OH⁸⁺ at a bond length of 0.4: a short moment bootstrap, with its complete proof

An electron moves around two fixed nuclei on the z axis: A, of charge 8, at z = −0.2, and B, of charge 1, at z = 0.2. Its distances are a from A and b from B. E is the ground-state energy. In atomic units, without the constant Coulomb energy between A and B,
  H = −∇²/2 + V, with V = −8/a − 1/b.
A large variational calculation gives a computed E, which guides the searches but is not used in the proofs. The task is to bound E from both sides without a basis set, by a proof that can be checked by hand.

Use the prolate spheroidal coordinates λ = 5(a + b)/2 and μ = 5(a − b)/2, and let p = λ² − μ², so that λ ≥ 1, −1 ≤ μ ≤ 1 and V = 35μ/p − 45λ/p. The lowest state is unique and has no nodes, so it is a function of λ and μ. With Δ = ∇²,
  |∇λ|² = 25(λ² − 1)/p, |∇μ|² = 25(1 − μ²)/p, ∇λ·∇μ = 0, Δλ = 50λ/p, Δμ = −50μ/p.

Let ψ be the lowest state, ⟨X⟩ the mean of X with weight |ψ|², and g = ∇ ln ψ. For any function f, ⟨f(H − E)⟩ = 0, which after integrating by parts reads
  ⟨f|g|²/2 + f(V − E) − Δf/4⟩ = 0.
For any vector field Y, integrating by parts gives
  ⟨Y·g + div Y/2⟩ = 0,
where div(h∇v) = ∇h·∇v + hΔv. Here Y and ∇f must stay bounded near the charges, have no jumps, and grow at most like a power, so that no boundary term is left. The bootstrap keeps a few of these identities, forgets that they come from a wave function, and allows any probability distribution of the configuration and of g that satisfies them. The bound is the lowest energy of any allowed distribution. An identity that this distribution already satisfies can't improve it alone. One that it violates may not either, if other distributions tie with it. To prove a bound, add the identities with multipliers, so that f and Y become sums. Completing the square in g gives
  ⟨f(V − E) − Δf/4 + div Y/2 − |Y|²/(2f)⟩ ≤ 0, provided that f ≥ 0.
So if the function in these brackets is nowhere negative with E₀ in place of E, then (E − E₀)⟨f⟩ ≥ 0, and E ≥ E₀. “Proved” means that this was verified rigorously for all configurations by Bernstein subdivision. Proved bounds are rounded outwards, the window comes from the printed bounds, and its percentage is rounded up. Limits are for ε → 0⁺, and a vanishing probability can still add to a mean that is large there. The distributions are rounded, so they meet even the kept identities only to within about 3% of their terms.

Each round scans a list of 18 simple identities for single additions, taking each f with its matching Y. It also looks for groups, by adding all the identities up to some degree and, if they gain, dropping the least useful in turn. It sets aside additions that gain too little, are numerically doubtful, or would bring more than 6 new identities or 9 in all. Of the rest it keeps the one with the largest estimate of ln(old gap/new gap)/(n + 1), even if another has a better bound. Here n is the number of identities added, and the gap is to the computed E. Any other additions shown are picked afterwards, and only if their bounds are worse and don't nearly tie. The tests on the distributions also come afterwards, and play no part in the choice.

Start with (1) and (2):
  (1) f = 1: ⟨|g|²⟩/2 + 35⟨μ/p⟩ − 45⟨λ/p⟩ − E = 0.
  (2) Y = ∇λ: ⟨∇λ·g⟩ + 25⟨λ/p⟩ = 0.
With f = 1 and Y = 3.2∇λ, E ≥ −128 is proved.
The allowed distribution with the lowest energy is about this one (computed), which no wave function has:
  probability 1 at λ = 1/ε + 1, μ = 0 (far away, in the midplane), with g = −3.2∇λ
  probability 6.4ε at λ = 1, μ = ε − 1 (at A), with g = −3.2∇λ

Round 1. Some of the candidate identities, tested on this distribution with E = −128:
  (3) Y = λ∇μ: ⟨λ∇μ·g⟩ − 25⟨λμ/p⟩ = 0.
    Here the left side is 0 + 80.0 ≈ 80.0.
  (4) Y = ∇μ: ⟨∇μ·g⟩ − 25⟨μ/p⟩ = 0.
    Here the left side is 0 + 80.0 ≈ 80.0.
  (5) Y = μ∇μ: ⟨μ∇μ·g⟩ + 25⟨1/p⟩/2 − 75⟨μ²/p⟩/2 = 0.
    Here the left side is 0 + 40 − 120 ≈ −80.
  (6) f = λ: ⟨λ|g|²⟩/2 − 25⟨λ/p⟩/2 − 45⟨λ²/p⟩ + 35⟨λμ/p⟩ − E⟨λ⟩ = 0.
    Here the left side tends to +∞.
  (7) Y = λ∇λ: ⟨λ∇λ·g⟩ + 75⟨λ²/p⟩/2 − 25⟨1/p⟩/2 = 0.
    Here the left side tends to −∞.
  (8) Y = μ∇λ: ⟨μ∇λ·g⟩ + 25⟨λμ/p⟩ = 0.
    Here the left side is 0 − 80.0 ≈ −80.0.
Adding identities to those kept so far would give (computed):
  (3): E ≥ −65.0
  (4): E ≥ −40.5
  (4) and (5): E ≥ −35.2
  (5): E ≥ −43.2
  (6) and (7): E ≥ −113.0
  (8): no gain (meaning under about 1% of what is left to gain)
Keep (4) and (5). With f = 1 and Y = 1.64∇λ + (1.416 − 0.18μ)∇μ, E ≥ −35.23 is proved.
The allowed distribution with the lowest energy is about this one (computed), which no wave function has:
  probability 0.925 at λ = 1.35, μ = −0.76 (0.12 from A), with g = −1.64∇λ − 1.55∇μ
  probability 0.075 at λ = 1.36, μ = 1 (on the axis, 0.072 from B), with g = −1.64∇λ − 1.24∇μ

Round 2. Some of the candidate identities, tested on this distribution with E = −35.23:
  (9) f = μ: ⟨μ|g|²⟩/2 + 25⟨μ/p⟩/2 − 45⟨λμ/p⟩ + 35⟨μ²/p⟩ − E⟨μ⟩ = 0.
    Here the left side is −20.3 − 6.0 + 28.9 + 18.1 − 22.1 ≈ −1.4.
  (8) as above.
    Here the left side is 16.0 − 16.1 ≈ −0.1.
  (3) as above.
    Here the left side is −16.4 + 16.1 ≈ −0.3.
  (10) Y = μ²∇μ: ⟨μ²∇μ·g⟩ + 25⟨μ/p⟩ − 50⟨μ³/p⟩ = 0.
    Here the left side is −7.0 − 11.9 + 11.9 ≈ −7.0.
Adding identities to those kept so far would give (computed):
  (8) and (9): E ≥ −34.87
  (3): no gain
  (10): E ≥ −34.73
Keep (10). The optimum is near f = 1 and Y = 1.63∇λ + (1.48 − 0.179μ − 0.0755μ²)∇μ.
The search goes on, and adds identities in two more rounds. A short proof is then sought for each round in turn, from the last back, and this is the latest round that gives one. The best bound proved along the way, by Bernstein subdivision, is E ≥ −34.61, with f = 1 + 0.003λ² − 0.093μ² and Y = (1.6058 + 0.03λ − 0.16μ²)∇λ + (1.4905 − 0.26μ − 0.218μ²)∇μ.

No short proof is found for E₀ = −34.76, so settle for E₀ = −34.8. Try larger and larger scales for the multipliers, rounding them to whole numbers one at a time and optimizing the rest again. The shortest proof found has f = 100 and Y = 163∇λ + (148 − 18μ − 8μ²)∇μ. Then
  Δf = 0
  div Y = −50(9 − 163λ + 156μ − 27μ² − 16μ³)/p
  |Y|² = 664225(λ² − 1)/p + 25(1 − μ²)(148 − 18μ − 8μ²)²/p
  U = f(V − E₀) − Δf/4 + div Y/2 = −5(45 + 85λ + 80μ − 696p − 135μ² − 80μ³)/p
No term of f is negative, so it remains to show that 2fU ≥ |Y|². Multiply by D = λ² − μ², which is positive:
  2DU = −450 − 850λ − 800μ + 6960λ² − 5610μ² + 800μ³
  D|Y|² = −116625 − 133200μ + 664225λ² − 598700μ² + 140400μ³ + 52700μ⁴ − 7200μ⁵ − 1600μ⁶
  N = D(2fU − |Y|²) = 71625 − 85000λ + 53200μ + 31775λ² + 37700μ² − 60400μ³ − 52700μ⁴ + 7200μ⁵ + 1600μ⁶
N/(Df²) is lowest near λ = 1.4, μ = −0.47, so try simple squares, including some that are small there, along with factors that can't be negative in any configuration, and choose among them by linear programming:
  N = 11000(1 + 2μ)²(1 − μ²) + 3200(4 − 3λ)² + 915(1 + 2μ)²(1 − μ²)² + 820(7 − 5λ)²/7 + 5(1 + μ)³(1 − μ)(554 + 29μ²) + 1915μ²(1 + μ)(1 − μ)³ + 325λ²/7 + 810μ² + 475μ⁴
In the final forms, every term is a product of squares and of factors that are nonnegative in the allowed ranges, so N ≥ 0 everywhere, and E ≥ −34.8.

For an upper bound, try ψ = P exp(−S), with S = αλ and P a polynomial. With the parameters optimized (computed), a constant polynomial gives −23.019. Add up to three more terms, one at a time, for as long as each closes at least 5% of the gap to the computed E and leaves the working short.
For the first of them, 10 candidates are tried. The best, and a few of those that do clearly worse, would give:
  λμ²: −23.355
  μ: −31.197
  λ²: −23.023
  μ²: −23.400
Keep μ.
The other nine are tried for the next term, and are listed in the same way:
  μ²: −34.064
  λ: −31.197
  λμ²: −33.757
  μ⁴: −33.529
Keep μ².
The other eight are tried for the next term, and are listed in the same way:
  λμ: −34.064
  μ³: −34.476
  λ²: −34.064
  λμ²: −34.064
Keep μ³.

Take S = 13λ/8 and P = 11 − 17μ + 16μ² − 8μ³. By the variational principle E ≤ ⟨WP² + |∇P|²/2⟩/⟨P²⟩, where ⟨X⟩ is now the mean of X with weight exp(−2S). Here
  W = V + ΔS/2 − |∇S|²/2 = 5(845 − 112λ + 896μ − 845λ²)/(128p)
  P² = 121 − 374μ + 641μ² − 720μ³ + 528μ⁴ − 256μ⁵ + 64μ⁶
  |∇P|²/2 = 25(289 − 1088μ + 1551μ² − 448μ³ − 1264μ⁴ + 1536μ⁵ − 576μ⁶)/(2p)
The volume element is proportional to λ² − μ², with μ from −1 to 1 and λ from 1 to ∞. Every integrand is then a polynomial times exp(−kλ), and the integrals Aₙ of λⁿ exp(−kλ) obey Aₙ = A₀ + nAₙ₋₁/k.
With the exact means, ⟨P²⟩ ≈ 380.584 and ⟨WP² + |∇P|²/2⟩ ≈ −13120.5, which proves E ≤ −34.474.

Together, −34.8 ≤ E ≤ −34.474, a window of 0.326. The continuum starts at 0, so the state is bound, and the window is at most 0.95% of its binding energy.